Raising a lower bound with cutting planes, one fixed square at a time: 6 electrons in 5 orbitals of methyl isocyanate with its N–C3 bond stretched to 1.50 Å

Methyl isocyanate (C₂H₃NO, SMILES CN=C=O, with its heavy atoms numbered from the left), with its N–C3 bond stretched from 1.19 to 1.50 Å. Its heavy atoms lie in the xy plane. Bond lengths in Å: C3–O 1.16. We keep 6 electrons in 5 localized RHF/cc-pVDZ orbitals, and freeze the other 24. Filled in the mean field: 1 = π(C3–O), 2 = πz(C3–O), 3 = σ(N–C3). Empty: 4 = πz*(N–C3–O), 5 = π*(C3–O).

Let a_p and b_p remove an up and a down electron from orbital p, and E_pq = a_p†a_q + b_p†b_q. Then H = Σ h_pq E_pq + ½ Σ (pq|rs) (E_pq E_rs − δ_qr E_ps) is defined by these rounded integrals, with h_pq = h_qp and (pq|rs) = (qp|rs) = (rs|pq). Any others are set to zero. That can drop small repulsion integrals, apart from their mean field, which we add to h. With that and the rounding, this H is only a model of the active space. Energies are in millihartree.
h11 = −3102, h22 = −3104, h33 = −2813, h44 = −2418, h55 = −2455, h13 = −9, h15 = 149, h24 = −151, h35 = 11
(11|11) = 657, (11|22) = 604, (11|33) = 323, (11|44) = 446, (11|55) = 492, (22|22) = 666, (22|33) = 319, (22|44) = 472, (22|55) = 461, (33|33) = 685, (33|44) = 477, (33|55) = 474, (44|44) = 517, (44|55) = 487, (55|55) = 547
(12|12) = 29, (13|13) = 8, (14|14) = 11, (15|15) = 120, (23|23) = 6, (24|24) = 113, (25|25) = 12, (34|34) = 35, (35|35) = 35, (45|45) = 22
(11|13) = 7, (11|15) = −114, (11|24) = 98, (11|35) = −4, (22|13) = 7, (22|15) = −101, (22|24) = 119, (22|35) = −4, (33|13) = −8, (33|15) = 86, (33|24) = −84, (33|35) = 2, (44|15) = 23, (44|24) = −27, (44|35) = −7, (55|13) = −4, (55|15) = 30, (55|24) = −18, (55|35) = −18
(12|14) = 8, (12|25) = −9, (12|45) = −14, (13|15) = −3, (13|24) = 2, (13|35) = 14, (14|25) = −11, (14|45) = 4, (15|24) = −95, (15|35) = −4, (23|34) = −14, (23|45) = 2, (25|34) = 2, (25|45) = −4, (34|45) = −5

E₀ is the lowest energy of this finite-basis H for 6 electrons with total spin 0. ⟨H⟩ is linear in the moments γ_pq = ⟨E_pq⟩ and Γ(pq|rs) = ⟨E_pq E_rs⟩ − δ_qr γ_ps, the spin-free one- and two-electron reduced density matrices (RDMs). As H is real, we can take the state to be real, with γ_pq = γ_qp and Γ(pq|rs) = Γ(rs|pq) = Γ(qp|sr). Minimizing ⟨H⟩ over all values of the moments that meet a chosen set of necessary conditions is a semidefinite program, and gives a lower bound (the variational 2-RDM method, or bootstrap).

Our operators are the excitations E_pq, the triplet excitations M_pq = √6 b_p†a_q, the singlet pairs S_pq = b_q a_p + b_p a_q, the triplet pairs T_pq = √6 a_q a_p, the hole pairs S† and T†, and c_p = √2 a_p and c†. The square roots only clear fractions. Averaging a state over all directions of its spin leaves γ and Γ unchanged, so we always do so, for trial states too. Then γ and Γ determine the averages of our operators' products, through ⟨a_p†a_q⟩ = γ_pq/2, ⟨a_p†b_r†b_s a_q⟩ = [2Γ(pq|rs) + Γ(ps|rq)]/6 and ⟨a_p†a_r†a_s a_q⟩ = [Γ(pq|rs) − Γ(ps|rq)]/6, and the same with a and b exchanged.

The N-representability conditions that we impose are:
- Sum rules, two for the number of electrons and one for the total spin: Σ γ_pp = 6, Σ_r Γ(pq|rr) = 5γ_pq and Σ_r Γ(pr|rq) = −γ_pq.
- The square O†O has ⟨O†O⟩ ≥ 0 for every real combination O of the operators in a chosen basis, so that their moment matrix ⟨A†B⟩ is positive semidefinite. It has a block for each type of operator, and the constant 1 counts as type E. Complete blocks give the P (S, T), Q (S†, T†) and G (E, M) conditions.

For a cubic operator O, the three-body terms cancel in the anticommutator {O†, O} = O†O + OO†, which we take as its square. So ⟨{O†, O}⟩ ≥ 0 is one more condition on the same moments (Erdahl). Cubic operators in the basis get blocks of their own, with entries ⟨{A†, B}⟩. The blocks Ec and Ma hold the products E_pq c_r (spin 1/2) and M_pq a_r (spin 3/2), and if complete they give the T2 condition. Sc and Ta hold S_pq c_r (spin 1/2) and T_pq a_r (spin 3/2), and give T1. Not all are independent, as S_pq c_r + S_qr c_p + S_rp c_q = 0.

This H is small enough to diagonalize, so we do that first. To make a trial state, we take the main kets of the exact lowest state, and optimize and round their amplitudes. This trial state, which we don't normalize, gives an upper bound. In its kets, pq creates the singlet pair a_p†b_q† + a_q†b_p†, and pp creates a_p†b_p†.
ψ = 1000|11 22 33⟩ − 91|22 33 55⟩ − 87|11 33 44⟩ + 58|15 24 33⟩ − 31|11 24 33⟩ + 25|15 22 33⟩ − 22|11 22 44⟩ − 21|11 22 55⟩ + 18|15 33 44⟩ − 18|24 33 55⟩ − 12|12 33 45⟩ − 9|11 33 55⟩ − 9|22 33 44⟩ + 6|33 44 55⟩ − 5|13 22 55⟩ + 3|11 24 55⟩ − 3|11 25 34⟩ − 3|15 22 44⟩ + 3|22 44 55⟩
Its energy is U ≈ −11177.770, and its correlation energy, counted from its first ket, is 46. The orbitals hold 1.96, 1.97, 2.00, 0.04 and 0.04 electrons, each rounded separately. By the gap we mean U minus the lower bound, and by a gain or loss a rise or fall of the lower bound. We also use E₀ to judge our progress and decide when to stop.

We start with every linear and quadratic operator in the basis. The bound is then −11178.882.

Instead of enlarging the basis, we now add cutting planes: single conditions ⟨{O†, O}⟩ ≥ 0, in which O has up to 5 terms with fixed coefficients. The most violated cut on a few operators is the lowest eigenvector of their moment matrix at the minimizer. We also try 1 − θ times that matrix plus θ times the trial state's, which favours an O that nearly annihilates ψ. The eigenvectors are scaled and rounded to integers.

If the square averages to −v at the minimizer and to s in ψ, then moving the minimizer a fraction v/(v + s) of the way to ψ satisfies the cut. So its gain has the ceiling gap × v/(v + s). At each step we search the cubic operators for small sets that give a violated cut, and shortlist up to ten by cheap estimates that use ψ. We make their cuts for θ = 0, 0.5, 0.8 and 0.95, and discard any that the minimizer satisfies. We try the rest by solving again, and keep the best. Those that we show or work through are picked afterwards: the winner, and a random sample that favours cuts from the same set. Choices are made before rounding, and ties or very near ties are broken arbitrarily. Gains, losses and computed bounds follow from the rounded gaps, so a very small gain or loss shows as zero. Moments, matrix entries, weights and other diagnostics are each rounded from unrounded values, so they can disagree in the last digits, or show as zero when small. Numbers are computed in floating point unless they are called proved. Proved bounds are rounded outwards, and the windows between them come from the printed numbers, as do percentages. By the minimizer we mean the optimal moments, taken near their analytic centre if they aren't unique.

The dual solution is a certificate: it writes ⟨H⟩ as the bound plus nonnegative terms, such as weighted squares. A term's slack is its value in ψ, so the slacks add up to the gap and show where the bound, or ψ, falls short. In a tight certificate, an operator's square can therefore have a large weight only if the operator nearly annihilates ψ. A certificate's split into squares isn't unique, so squares that we quote in different places can come from different splits.

Step 1. The gap is 1.112. We try 16 cuts, and show 4.
Slack in each block or other part of the certificate, leaving out any that rounds to zero: E 0.67, M 0.07, S 0.03, S† 0.24, T† 0.10.
The minimizer has Γ(55|55) = 0.0212 (0.0184 in ψ) and Γ(44|55) = 0.024 (0.019 in ψ). For A = M52a5 and B = M51a4,
⟨{A†, A}⟩ = 3γ55 − Γ(22|55) − 2Γ(25|52) − 3Γ(55|55) = 0.0598
⟨{A†, B}⟩ = Γ(12|45) − Γ(15|42) = 0.08127, ⟨{B†, B}⟩ = 3γ55 + Γ(11|44) − 2Γ(11|55) − Γ(14|41) − Γ(15|51) − 2Γ(44|55) − Γ(45|54) = 0.10494
In ψ, these entries are 0.06216; 0.07835, 0.1020.
θ | O | ⟨{O†, O}⟩ | in ψ | ceiling | gain
0 | 4A − 3B | −0.049 | 0.032 | 0.67 | 0.072
0.5 | 18 M31a2 + 4 M31a4 − 3 M12a3 + 3 M21a3 + M34a5 | −1.6 | 0.91 | 0.71 | 0.159
0 | 5 S22c4 + 3 S15c2 + 2 S11c4 − 2 S25c1 − S33c4 | −0.31 | 0.11 | 0.82 | 0.123
0 | 5 S11c5 + 3 S24c1 + 2 S22c5 − S33c5 | −0.22 | 0.090 | 0.79 | 0.109
We keep the square of 18 M31a2 + 4 M31a4 − 3 M12a3 + 3 M21a3 + M34a5. To see why M31a2 and M34a5 go together, note that (M31a2)†|15 24 33⟩ = −(M34a5)†|11 22 33⟩. These kets have amplitudes 58 and 1000 in ψ, so they cancel in the adjoint of M31a2 + 0.058 M34a5. Its square averages to 0.010 in ψ, against 0.029 for M31a2 alone.

Step 2. The gap is 0.953. We try 24 cuts, and show 7.
Terms with most slack, taking at most one from each block: the square of E15 − 0.96 E24 − 0.61 E22 + 2.26 + … with weight 185 has 0.52; the square of M31a2 + 0.22 M31a4 − 0.17 M12a3 + 0.17 M21a3 + … with weight 52 has 0.15.
The minimizer has γ55 = 0.0378 (0.0365 in ψ). For A = S55c1 and B = S33c1,
⟨{A†, A}⟩ = 8 − 4γ11 − 8γ55 + 4Γ(11|55) + 4Γ(55|55) = 0.00263
⟨{A†, B}⟩ = 4Γ(35|35) = −0.191, ⟨{B†, B}⟩ = 8 − 4γ11 − 8γ33 + 4Γ(11|33) + 4Γ(33|33) = 7.85
In ψ, these entries are 0.00498; −0.1634, 7.85.
θ | O | ⟨{O†, O}⟩ | in ψ | ceiling | gain
0 | 36A + B | −2.5 | 2.5 | 0.48 | 0.000
0.5 | 39A + B | −3.0 | 2.7 | 0.50 | 0.000
0.8 | 40A + B | −3.2 | 2.7 | 0.52 | 0.000
0.5 | 18 M33a4 + M23a5 | −0.25 | 0.082 | 0.72 | 0.008
0.5 | 19 M33a4 + M31a4 | −0.29 | 0.037 | 0.85 | 0.009
0.95 | 14 S11c5 + 7 S24c1 + 4 S22c5 − 2 S33c5 | −0.50 | 0.52 | 0.47 | 0.014
0.5 | 37 S44c2 + S33c2 | −2.7 | 2.2 | 0.53 | 0.000
We keep the square of 14 S11c5 + 7 S24c1 + 4 S22c5 − 2 S33c5. Since S33c5 takes an electron from the nearly empty π*(C3–O), and its adjoint puts an electron into the nearly full σ(N–C3), both nearly annihilate ψ, and its square averages to only 0.15 there.

Step 3. The gap is 0.939. We try 24 cuts, and show 6.
The minimizer has γ44 = 0.0371 (0.0358 in ψ). For A = S22c4, B = S15c2, C = S11c4 and D = S33c4,
⟨{A†, A}⟩ = 8 − 8γ22 − 4γ44 + 4Γ(22|22) + 4Γ(22|44) = 0.00407
⟨{A†, B}⟩ = −2Γ(12|54) − 2Γ(14|52) = −0.0081, ⟨{B†, B}⟩ = 4 − 2γ11 − 2γ22 − 2γ55 + Γ(11|22) + 2Γ(11|55) + 2Γ(15|51) + Γ(22|55) = 0.07116
⟨{A†, C}⟩ = 4Γ(12|12) = 0.00955, ⟨{B†, C}⟩ = 2Γ(15|42) = −0.09924, ⟨{C†, C}⟩ = 8 − 8γ11 − 4γ44 + 4Γ(11|11) + 4Γ(11|44) = 0.1427
⟨{A†, D}⟩ = 4Γ(23|23) = 0.0182, ⟨{B†, D}⟩ = 0, ⟨{C†, D}⟩ = 4Γ(13|13) = 0.0174, ⟨{D†, D}⟩ = 8 − 8γ33 − 4γ44 + 4Γ(33|33) + 4Γ(33|44) = 0.145
In ψ, these entries are 0.0052; −0.0088, 0.0724; 0.0123, −0.0962, 0.1359; 0.0155, 0, 0.0154, 0.142.
θ | O | ⟨{O†, O}⟩ | in ψ | ceiling | gain
0 | 10A + 9B + 6C − 2D | −0.29 | 0.36 | 0.42 | 0.022
0.5 | 6B + 6A + 4C − D | −0.11 | 0.14 | 0.41 | 0.019
0.5 | 8 E21c3 − 7 E45c3 + 2 E25c3 + 2 E31c2 + 2 E32c1 | −0.14 | 0.056 | 0.67 | 0.005
0.95 | 15 E21c3 − 14 E45c3 + 4 E31c2 + 4 E32c1 | −0.41 | 0.28 | 0.56 | 0.002
0.95 | 17 M31a3 − 8 M51a5 − 3 M31a5 − M13a5 − M42a5 | −0.46 | 0.041 | 0.86 | 0.002
0 | 15 M33a4 + M31a4 | −0.14 | 0.038 | 0.74 | 0.004
We keep the square of 10 S22c4 + 9 S15c2 + 6 S11c4 − 2 S33c4. Since S33c4 takes an electron from the nearly empty πz*(N–C3–O), and its adjoint puts an electron into the nearly full σ(N–C3), both nearly annihilate ψ, and its square averages to only 0.14 there.

Step 4. The gap is 0.917. We try 16 cuts, and show 8.
The minimizer has Γ(35|53) = −0.0366 (−0.0355 in ψ; coefficient 35 in ⟨H⟩, counting every term with this moment). For A = M31a3, B = M51a5 and C = M21a2,
⟨{A†, A}⟩ = 3γ33 − Γ(11|33) − 2Γ(13|31) − 3Γ(33|33) = −0.00078
⟨{A†, B}⟩ = −Γ(33|55) − 2Γ(35|53) = 0.00069, ⟨{B†, B}⟩ = 3γ55 − Γ(11|55) − 2Γ(15|51) − 3Γ(55|55) = 0.0026
⟨{A†, C}⟩ = −Γ(22|33) − 2Γ(23|32) = 0.0002, ⟨{B†, C}⟩ = −Γ(22|55) − 2Γ(25|52) = 0.0104, ⟨{C†, C}⟩ = 3γ22 − Γ(11|22) − 2Γ(12|21) − 3Γ(22|22) = 0.043
In ψ, these entries are 0.000104; 0, 0.00177; 0, 0.0079, 0.0465.
θ | O | ⟨{O†, O}⟩ | in ψ | ceiling | gain
0 | 8A − 4B + C | −0.089 | 0.018 | 0.76 | 0.019
0.5 | 9A − 4B + C | −0.11 | 0.020 | 0.78 | 0.019
0.8 | 14A − 4B + C | −0.22 | 0.032 | 0.80 | 0.018
0.95 | A | −0.00078 | 0.00010 | 0.81 | 0.011
0.5 | 2 E35c3 + E33c5 | −0.0026 | 0.00050 | 0.77 | 0.017
0.5 | 7 M52a5 − 6 M41a5 − 6 M51a4 − 5 M32a3 − M31a2 | −0.20 | 0.018 | 0.84 | 0.001
0.5 | 11 M31a3 − 6 M51a5 − M42a5 | −0.19 | 0.027 | 0.80 | 0.016
0.8 | 22 M31a3 − M53a5 | −0.46 | 0.051 | 0.83 | 0.014
We keep the square of 8 M31a3 − 4 M51a5 + M21a2.

Step 5. The gap is 0.898. We try 26 cuts, and show 8.
For A = M32a3, B = M12a3 and C = M53a4,
⟨{A†, A}⟩ = 3γ33 − Γ(22|33) − 2Γ(23|32) − 3Γ(33|33) = −0.00034
⟨{A†, B}⟩ = 3γ13 − Γ(12|23) − 2Γ(13|22) − 3Γ(13|33) = −0.0026, ⟨{B†, B}⟩ = 3γ11 − 2Γ(11|22) − 2Γ(11|33) − Γ(12|21) − Γ(13|31) + Γ(22|33) − Γ(23|32) = 0.075
⟨{A†, C}⟩ = Γ(23|54) + 2Γ(24|53) = −0.0007, ⟨{B†, C}⟩ = Γ(12|45) + 2Γ(15|42) = −0.0664, ⟨{C†, C}⟩ = 3γ55 + Γ(33|44) − 2Γ(33|55) − Γ(34|43) − Γ(35|53) − 2Γ(44|55) − Γ(45|54) = 0.073
In ψ, these entries are 0.000248; −0.00162, 0.07334; −0.0002, −0.0659, 0.0738.
θ | O | ⟨{O†, O}⟩ | in ψ | ceiling | gain
0 | 5A + B + C | −0.026 | 0.0033 | 0.80 | 0.019
0.5 | 6A + B + C | −0.037 | 0.0024 | 0.84 | 0.020
0.8 | 7A + B + C | −0.048 | 0.0020 | 0.86 | 0.020
0.95 | 8A + B + C | −0.059 | 0.0021 | 0.87 | 0.018
0.5 | 4 M41a5 + 2 M51a4 − 2 M52a5 − M21a3 − M43a5 | −0.065 | 0.013 | 0.75 | 0.010
0.95 | 23 M52a5 − 22 M41a5 − 20 M51a4 + M43a5 | −1.9 | 0.21 | 0.81 | 0.008
0.95 | 40 S44c2 − 4 S55c2 + S33c2 + S35c4 | −3.6 | 0.73 | 0.75 | 0.003
0.5 | 40 S44c2 − 3 S55c2 + S33c2 | −3.5 | 0.72 | 0.74 | 0.003
We keep the square of 6 M32a3 + M12a3 + M53a4.

Step 6. The gap is 0.878. We try 22 cuts, and show 7.
For A = M31a3 and B = M53a5,
⟨{A†, A}⟩ = 3γ33 − Γ(11|33) − 2Γ(13|31) − 3Γ(33|33) = −0.00037
⟨{A†, B}⟩ = Γ(13|55) + 2Γ(15|53) = 0.00347, ⟨{B†, B}⟩ = 3γ55 − Γ(33|55) − 2Γ(35|53) − 3Γ(55|55) = 0.0554
In ψ, these entries are 0.000104; 0.00121, 0.054.
θ | O | ⟨{O†, O}⟩ | in ψ | ceiling | gain
0 | 12A − B | −0.081 | 0.040 | 0.59 | 0.007
0.5 | 17A − B | −0.17 | 0.043 | 0.70 | 0.009
0.8 | 23A − B | −0.30 | 0.053 | 0.75 | 0.010
0.95 | 29A − B | −0.46 | 0.071 | 0.76 | 0.010
0.95 | 37 M31a3 − M11a3 | −0.64 | 0.14 | 0.72 | 0.007
0.5 | 4 M41a5 + 2 M51a4 − 2 M52a5 − M21a3 − M43a5 | −0.065 | 0.013 | 0.73 | 0.007
0 | 37 S44c2 − 3 S55c2 + S33c2 | −3.2 | 0.84 | 0.70 | 0.004
We keep the square of 23 M31a3 − M53a5.

Step 7. The gap is 0.868. We try 16 cuts, and show 7.
The minimizer has Γ(55|55) = 0.0198 (0.0184 in ψ) and Γ(15|42) = −0.0496 (−0.0481 in ψ; coefficient −190 in ⟨H⟩). For A = M54a5 and B = M12a5,
⟨{A†, A}⟩ = 3γ55 − Γ(44|55) − 2Γ(45|54) − 3Γ(55|55) = 0.04154
⟨{A†, B}⟩ = −Γ(12|45) − 2Γ(15|42) = 0.06615, ⟨{B†, B}⟩ = 3γ11 − 2Γ(11|22) − 2Γ(11|55) − Γ(12|21) − Γ(15|51) + Γ(22|55) − Γ(25|52) = 0.10343
In ψ, these entries are 0.04452; 0.06592, 0.0992.
θ | O | ⟨{O†, O}⟩ | in ψ | ceiling | gain
0 | 8A − 5B | −0.048 | 0.056 | 0.40 | 0.002
0.5 | 3A − 2B | −0.0062 | 0.0064 | 0.43 | 0.002
0 | 5 M11a4 − 4 M12a5 | −0.018 | 0.011 | 0.54 | 0.002
0 | 3 M41a5 + 3 M54a5 − 2 M12a5 + 2 M51a4 − 2 M52a5 | −0.047 | 0.013 | 0.68 | 0.002
0.5 | 13 M23a4 + 10 M31a5 + 4 M13a5 + 4 M22a3 + M42a3 | −0.46 | 0.26 | 0.55 | 0.011
0.8 | 39 S44c3 − 16 S55c3 − 12 S24c3 + 3 S22c3 − S11c3 | −5.8 | 3.4 | 0.55 | 0.002
0.5 | 13 S44c3 − 4 S24c3 − 2 S55c3 + S22c3 | −0.46 | 0.47 | 0.43 | 0.002
We keep the square of 13 M23a4 + 10 M31a5 + 4 M13a5 + 4 M22a3 + M42a3. Note that M23a4|11 33 44⟩ = M42a3|11 22 33⟩. These kets have amplitudes −87 and 1000 in ψ, so they cancel in M23a4 + 0.087 M42a3. Its square averages to 0.0083 in ψ, against 0.051 for M23a4 alone.

Step 8. The gap is 0.857. We try 22 cuts, and show 7.
The minimizer has Γ(11|44) = 0.0545 (0.0523 in ψ). For A = M12a4, B = M32a4 and C = M44a5,
⟨{A†, A}⟩ = 3γ11 − 2Γ(11|22) − 2Γ(11|44) − Γ(12|21) − Γ(14|41) + Γ(22|44) − Γ(24|42) = 0.00039
⟨{A†, B}⟩ = 3γ13 − Γ(12|23) − 2Γ(13|22) − 2Γ(13|44) − Γ(14|43) = 0.0019, ⟨{B†, B}⟩ = 3γ33 − 2Γ(22|33) + Γ(22|44) − Γ(23|32) − Γ(24|42) − 2Γ(33|44) − Γ(34|43) = 0.0046
⟨{A†, C}⟩ = Γ(12|54) + 2Γ(14|52) = 0.0068, ⟨{B†, C}⟩ = Γ(23|45) + 2Γ(25|43) = 0.0023, ⟨{C†, C}⟩ = 3γ44 − 3Γ(44|44) − Γ(44|55) − 2Γ(45|54) = 0.044
In ψ, these entries are 0.00109; 0.0002, 0.0043; 0.00598, 0.0005, 0.0465.
θ | O | ⟨{O†, O}⟩ | in ψ | ceiling | gain
0 | 6A − 2B − C | −0.042 | 0.028 | 0.51 | 0.005
0.5 | 7A − B − C | −0.049 | 0.019 | 0.62 | 0.004
0.95 | 7A − C | −0.032 | 0.016 | 0.57 | 0.002
0 | 9 M12a4 + 4 M41a4 − 3 M32a4 − 3 M42a5 + M21a4 | −0.19 | 0.078 | 0.61 | 0.008
0.5 | 12 M33a5 + M13a5 | −0.068 | 0.023 | 0.64 | 0.002
0.5 | 7 M51a5 − 5 M21a2 − 3 M41a4 + 2 M31a5 | −0.13 | 0.056 | 0.60 | 0.001
0.5 | 13 S45c3 + 3 S14c3 − S12c3 | −0.31 | 0.076 | 0.69 | 0.001
We keep the square of 9 M12a4 + 4 M41a4 − 3 M32a4 − 3 M42a5 + M21a4.

Step 9. The gap is 0.849. We try 25 cuts, and show 9.
The minimizer has Γ(33|44) = 0.0709 (0.0695 in ψ). For A = M33a4 and B = M31a4,
⟨{A†, A}⟩ = 3γ33 − 3Γ(33|33) − Γ(33|44) − 2Γ(34|43) = −0.00029
⟨{A†, B}⟩ = −3Γ(13|33) + Γ(13|44) − Γ(14|43) = −0.00435, ⟨{B†, B}⟩ = 3γ33 − 2Γ(11|33) + Γ(11|44) − Γ(13|31) − Γ(14|41) − 2Γ(33|44) − Γ(34|43) = 0.09
In ψ, these entries are 0.000144; −0.00263, 0.0845.
θ | O | ⟨{O†, O}⟩ | in ψ | ceiling | gain
0 | 15A + B | −0.11 | 0.038 | 0.63 | 0.002
0.5 | 19A + B | −0.18 | 0.037 | 0.70 | 0.002
0.8 | 23A + B | −0.26 | 0.040 | 0.74 | 0.002
0.95 | 26A + B | −0.33 | 0.045 | 0.75 | 0.002
0 | 9 M33a5 − 6 M31a3 − 3 M11a3 + 3 M53a5 + M13a5 | −0.10 | 0.040 | 0.61 | 0.001
0 | 8 M51a5 + 5 M11a5 + 4 M31a5 − 2 M21a2 − M44a5 | −0.15 | 0.085 | 0.54 | 0.000
0.95 | M33a4 | −0.00029 | 0.00014 | 0.57 | 0.000
0.5 | 11 S15c2 + 11 S22c4 + 7 S11c4 − 2 S33c4 + S25c3 | −0.064 | 0.46 | 0.104 | 0.006
0.5 | 9 S11c5 − 7 S13c5 + 7 S35c1 − 2 S14c2 − S33c5 | −0.23 | 0.21 | 0.44 | 0.003
We keep the square of 11 S15c2 + 11 S22c4 + 7 S11c4 − 2 S33c4 + S25c3.

Step 10. The gap is 0.843. We try 24 cuts, and show 8.
The minimizer has Γ(33|55) = 0.0730 (0.0710 in ψ). For A = M33a5 and B = M13a5,
⟨{A†, A}⟩ = 3γ33 − 3Γ(33|33) − Γ(33|55) − 2Γ(35|53) = 0.000102
⟨{A†, B}⟩ = 3γ13 − 3Γ(13|33) − 2Γ(13|55) − Γ(15|53) = −0.00546, ⟨{B†, B}⟩ = 3γ11 − 2Γ(11|33) − 2Γ(11|55) − Γ(13|31) − Γ(15|51) + Γ(33|55) − Γ(35|53) = 0.057
In ψ, these entries are 0.000248; −0.002837, 0.0555.
θ | O | ⟨{O†, O}⟩ | in ψ | ceiling | gain
0 | 9A + B | −0.033 | 0.025 | 0.48 | 0.001
0.5 | 12A + B | −0.059 | 0.023 | 0.61 | 0.001
0.8 | 14A + B | −0.076 | 0.025 | 0.63 | 0.001
0.95 | 16A + B | −0.092 | 0.028 | 0.65 | 0.001
0.8 | 37 M33a5 − 3 M11a3 + 3 M13a5 + 2 M53a5 | −0.77 | 0.18 | 0.68 | 0.002
0.5 | 26 M33a4 + 15 M23a5 − 4 M21a3 + 3 M32a5 − M41a3 | −1.3 | 0.31 | 0.68 | 0.006
0.8 | 11 S13c5 − 11 S35c1 − 8 S11c5 + S22c5 | −0.23 | 0.33 | 0.35 | 0.001
0.95 | 27 S45c3 + 4 S14c3 − 4 S25c3 − 2 S12c3 | −0.83 | 0.11 | 0.74 | 0.000
We keep the square of 26 M33a4 + 15 M23a5 − 4 M21a3 + 3 M32a5 − M41a3. Note that M23a5|15 24 33⟩ = M41a3|11 22 33⟩ and M23a5|12 33 45⟩ = −M41a3|11 22 33⟩. In ψ, |15 24 33⟩, |12 33 45⟩ and |11 22 33⟩ have amplitudes 58, −12 and 1000, so they cancel in M23a5 − 0.07 M41a3. Its square averages to 0.0079 in ψ, against 0.036 for M23a5 alone.

With 10 cuts, the bound is −11178.607 and the gap is 0.837. We stop here, because our limited search finds no candidate that gains much, though a wider one might. These are the cuts' weights in the final certificate, and what each is now worth:
step | gain when added | weight now | loss if removed now
1 | 0.159 | 0 | 0.000
2 | 0.014 | 0.065 | 0.017
3 | 0.022 | 0.021 | 0.000
4 | 0.019 | 0.015 | 0.000
5 | 0.020 | 1.5 | 0.048
6 | 0.010 | 0.11 | 0.029
7 | 0.011 | 0.063 | 0.021
8 | 0.008 | 0.062 | 0.008
9 | 0.006 | 0.16 | 0.005
10 | 0.006 | 0.010 | 0.006
Putting the cuts' terms into the basis instead (34 more operators), so that the solver can choose the coefficients, leaves a gap of 0.728.

Completing every cubic block would leave a gap of 0.043.

The sum-of-squares certificate for the conditions that we chose, rounded to rational numbers and verified in exact arithmetic, proves E₀ ≥ −11178.608.

With the trial state, we have proved −11178.608 ≤ E₀ ≤ −11177.770, a window of 0.838, or 1.8% of ψ's correlation energy. Our earlier diagonalization gave E₀ ≈ −11177.795, so the lower bound is off by 0.813 and the upper by 0.025.